Order of two Bloch levels at X in a simple cubic lattice with space group Pm3̄

A particle in the infinite continuum has H = −∇² + V, with

V = −0.1 C₁ + 0.8 C₂ + 0.1 C₃
C₁ = cos(x + y) + cos(x − y) + cyclic
C₂ = cos x cos y cos z
C₃ = cos(2x + y) + cos(2x − y) + cyclic

Lengths are in units of a/2π and energies of (2πħ/a)²/2m, for a cube of side a. Reciprocal vectors G = (h, j, l) have integer entries, and |G|² = h² + j² + l².

At Bloch vector k = (1/2, 0, 0), sector A is even under (x, y, z) → (−x, y, z), (−x, −y, −z) and (x, y, −z). Sector B is even under (x, y, −z) and (x, −y, z), and odd under (−x, y, z). Bound their lowest levels, E_A and E_B, and Δ = E_B − E_A. “+ cyclic” adds the two images, under x → y → z → x, of all the terms before it in its sum.

Bounds are rounded outwards (lower ones down, upper ones up), and each term in a sum's upper bound is rounded up. Percentages, and bounds on Δ for this V, come from the printed numbers.

Term by term, V ≥ v = −(0.1×6 + 0.8×1 + 0.1×6) = −2.

Sector A has symmetrized waves of kinetic energy 0.25, 1.25, 1.25, …, of which eleven are needed.

function | kinetic energy t | mean square
f₁ = cos(x/2) | 0.25 | 1/2
f₂ = cos(x/2) cos y | 1.25 | 1/4
f₃ = cos(x/2) cos z | 1.25 | 1/4
f₄ = cos(x/2) cos y cos z | 2.25 | 1/8
f₅ = cos(3x/2) cos y | 3.25 | 1/4
f₆ = cos(3x/2) cos z | 3.25 | 1/4
f₇ = cos(3x/2) cos y cos z | 4.25 | 1/8
f₈ = cos(x/2) cos 2z | 4.25 | 1/4
f₉ = cos(x/2) cos 2y cos z | 5.25 | 1/8
f₁₀ = cos(3x/2) cos 2z | 6.25 | 1/4
f₁₁ = cos(5x/2) cos y | 7.25 | 1/4

C₁f₁ = f₂ + f₃ + 2 f₄ + f₅ + f₆
C₂f₁ = (1/2) f₄ + (1/2) f₇
C₃f₁ = f₅ + f₈ + 2 f₉ + f₁₀ + f₁₁
Vf₁ = −0.1 f₂ − 0.1 f₃ + 0.2 f₄ − 0.1 f₆ + 0.4 f₇ + 0.1 f₈ + 0.2 f₉ + 0.1 f₁₀ + 0.1 f₁₁

So f₁ has energy θ = 0.25, and squared couplings (after normalization) w₂ = 0.1²/2 = 0.005, w₃ = 0.1²/2 = 0.005, w₄ = 0.2²/4 = 0.01, w₆ = 0.1²/2 = 0.005, w₇ = 0.4²/4 = 0.04, w₈ = 0.1²/2 = 0.005, w₉ = 0.2²/4 = 0.01, w₁₀ = 0.1²/2 = 0.005 and w₁₁ = 0.1²/2 = 0.005. W = V − v is nonnegative with mean 2 in f₁, so Cauchy–Schwarz gives W ≥ |Wf₁⟩⟨Wf₁|/⟨f₁, Wf₁⟩ (Aronszajn). This rank-one term lifts the lowest level of −∇² + v from −1.75 to at least E, for any E between that and the next level, −0.75, at which Σ w/(t + v − E) ≤ 2²/(E + 1.75) − 2. At E = −0.76 the left side is 0.01/0.01 + 0.01/1.01 + 0.005/2.01 + 0.045/3.01 + 0.01/4.01 + 0.005/5.01 + 0.005/6.01 ≤ 1.000 + 0.010 + 0.003 + 0.015 + 0.003 + 0.001 + 0.001 = 1.033 and the right is at least 2.04, so E_A ≥ −0.76. V averages 0 in f₇, so f₁ + u f₇ has energy (0.25 + 0.2 u + 1.0625 u²)/(1 + 0.25 u²), and u = −0.1 gives E_A ≤ 0.25.

Sector B starts at t = 0.25, 1.25, 1.25, …, of which eleven are needed.

function | t | mean square
g₁ = sin(x/2) | 0.25 | 1/2
g₂ = sin(x/2) cos y | 1.25 | 1/4
g₃ = sin(x/2) cos z | 1.25 | 1/4
g₄ = sin(x/2) cos y cos z | 2.25 | 1/8
g₅ = sin(3x/2) cos y | 3.25 | 1/4
g₆ = sin(3x/2) cos z | 3.25 | 1/4
g₇ = sin(3x/2) cos y cos z | 4.25 | 1/8
g₈ = sin(x/2) cos 2z | 4.25 | 1/4
g₉ = sin(x/2) cos 2y cos z | 5.25 | 1/8
g₁₀ = sin(3x/2) cos 2z | 6.25 | 1/4
g₁₁ = sin(5x/2) cos y | 7.25 | 1/4

C₁g₁ = −g₂ − g₃ + 2 g₄ + g₅ + g₆
C₂g₁ = −(1/2) g₄ + (1/2) g₇
C₃g₁ = −g₅ − g₈ + 2 g₉ + g₁₀ + g₁₁
Vg₁ = 0.1 g₂ + 0.1 g₃ − 0.6 g₄ − 0.2 g₅ − 0.1 g₆ + 0.4 g₇ − 0.1 g₈ + 0.2 g₉ + 0.1 g₁₀ + 0.1 g₁₁

Here θ = 0.25, and w₂ = 0.1²/2 = 0.005, w₃ = 0.1²/2 = 0.005, w₄ = 0.6²/4 = 0.09, w₅ = 0.2²/2 = 0.02, w₆ = 0.1²/2 = 0.005, w₇ = 0.4²/4 = 0.04, w₈ = 0.1²/2 = 0.005, w₉ = 0.2²/4 = 0.01, w₁₀ = 0.1²/2 = 0.005 and w₁₁ = 0.1²/2 = 0.005. Now W has mean 2, and E = −0.76 lies between −1.75 and −0.75. The sum is 0.01/0.01 + 0.09/1.01 + 0.025/2.01 + 0.045/3.01 + 0.01/4.01 + 0.005/5.01 + 0.005/6.01 ≤ 1.000 + 0.090 + 0.013 + 0.015 + 0.003 + 0.001 + 0.001 = 1.123, against 2²/0.99 − 2 ≥ 2.04, so E_B ≥ −0.76. V averages −0.05 in g₄, so g₁ + u g₄ has energy (0.25 − 0.3 u + 0.55 u²)/(1 + 0.25 u²), and u = 0.3 gives E_B ≤ 0.21.

So far −1.01 ≤ Δ ≤ 0.97, which leaves the order open. Now let P project on a sector's n functions of least kinetic energy, listed above or not. Ritz's upper bound ignores the rest. Schur's lower bound keeps the couplings to them, but lowers V to −2 among them. Aronszajn's lowers W = V + 2 ≥ 0 to WP(PWP)⁻¹PW, and also bounds the second level, which Temple's inequality needs.

sector | n | Ritz (upper) | Schur | Aronszajn | Temple | (upper − best lower)/splitting | time
A | 1 | 0.25 | −0.77 | −0.76 | no bound | 1206% | 5 ms
A | 3 | 0.25 | 0.13 | 0.13 | −11.99 | 143% | 5 ms
A | 7 | 0.236 | 0.209 | 0.210 | 0.167 | 31% | 6 ms
A | 19 | 0.221908 | 0.221860 | 0.221860 | 0.221445 | 0.057% | 7 ms
A | 45 | 0.2218718 | 0.2218686 | 0.2218686 | 0.2218219 | 0.0038% | 11 ms
A | 104 | 0.22186901 | 0.22186900 | 0.22186900 | 0.22186896 | 1.2×10⁻⁵% | 28 ms
B | 1 | 0.25 | −0.77 | −0.76 | no bound | 1206% | 5 ms
B | 3 | 0.24 | −0.12 | −0.08 | no bound | 382% | 5 ms
B | 7 | 0.169 | 0.118 | 0.122 | −0.014 | 56% | 5 ms
B | 19 | 0.1392 | 0.1378 | 0.1379 | 0.1264 | 1.6% | 7 ms
B | 45 | 0.138130 | 0.138114 | 0.138114 | 0.137811 | 0.019% | 11 ms
B | 104 | 0.13811567 | 0.13811564 | 0.13811564 | 0.13811516 | 3.6×10⁻⁵% | 29 ms

Hence −0.08375337 ≤ Δ ≤ −0.08375333, and B is lower. Among all the levels at this k (uncertified), E_A is band 2 and E_B is band 1.

First-order perturbation theory gives Δ = 0, missing the splitting. Second order gives 0.25 − 0.01/1 − 0.01/2 − 0.005/3 − 0.045/4 − 0.01/5 − 0.005/6 − 0.005/7 ≈ 0.2185 for A, which is provably too low, by about 4.0% of |Δ|. For B it gives 0.25 − 0.01/1 − 0.09/2 − 0.025/3 − 0.045/4 − 0.01/5 − 0.005/6 − 0.005/7 ≈ 0.1719, which is provably too high, by about 40% of |Δ|.

By Hellmann–Feynman, ⟨C⟩ is a level's slope in that term's amplitude. Every term has mean 0 in f₁ and g₁. The means in the converged states are uncertified, and the last column is proved.

term | mean in state A | in state B | Δ without the term
C₁ | 0.09 | 1.17 | [−0.00542, −0.00541]
C₂ | −0.04 | −0.15 | [−0.0128, −0.0127]
C₃ | −0.09 | −0.39 | [−0.0583, −0.0582]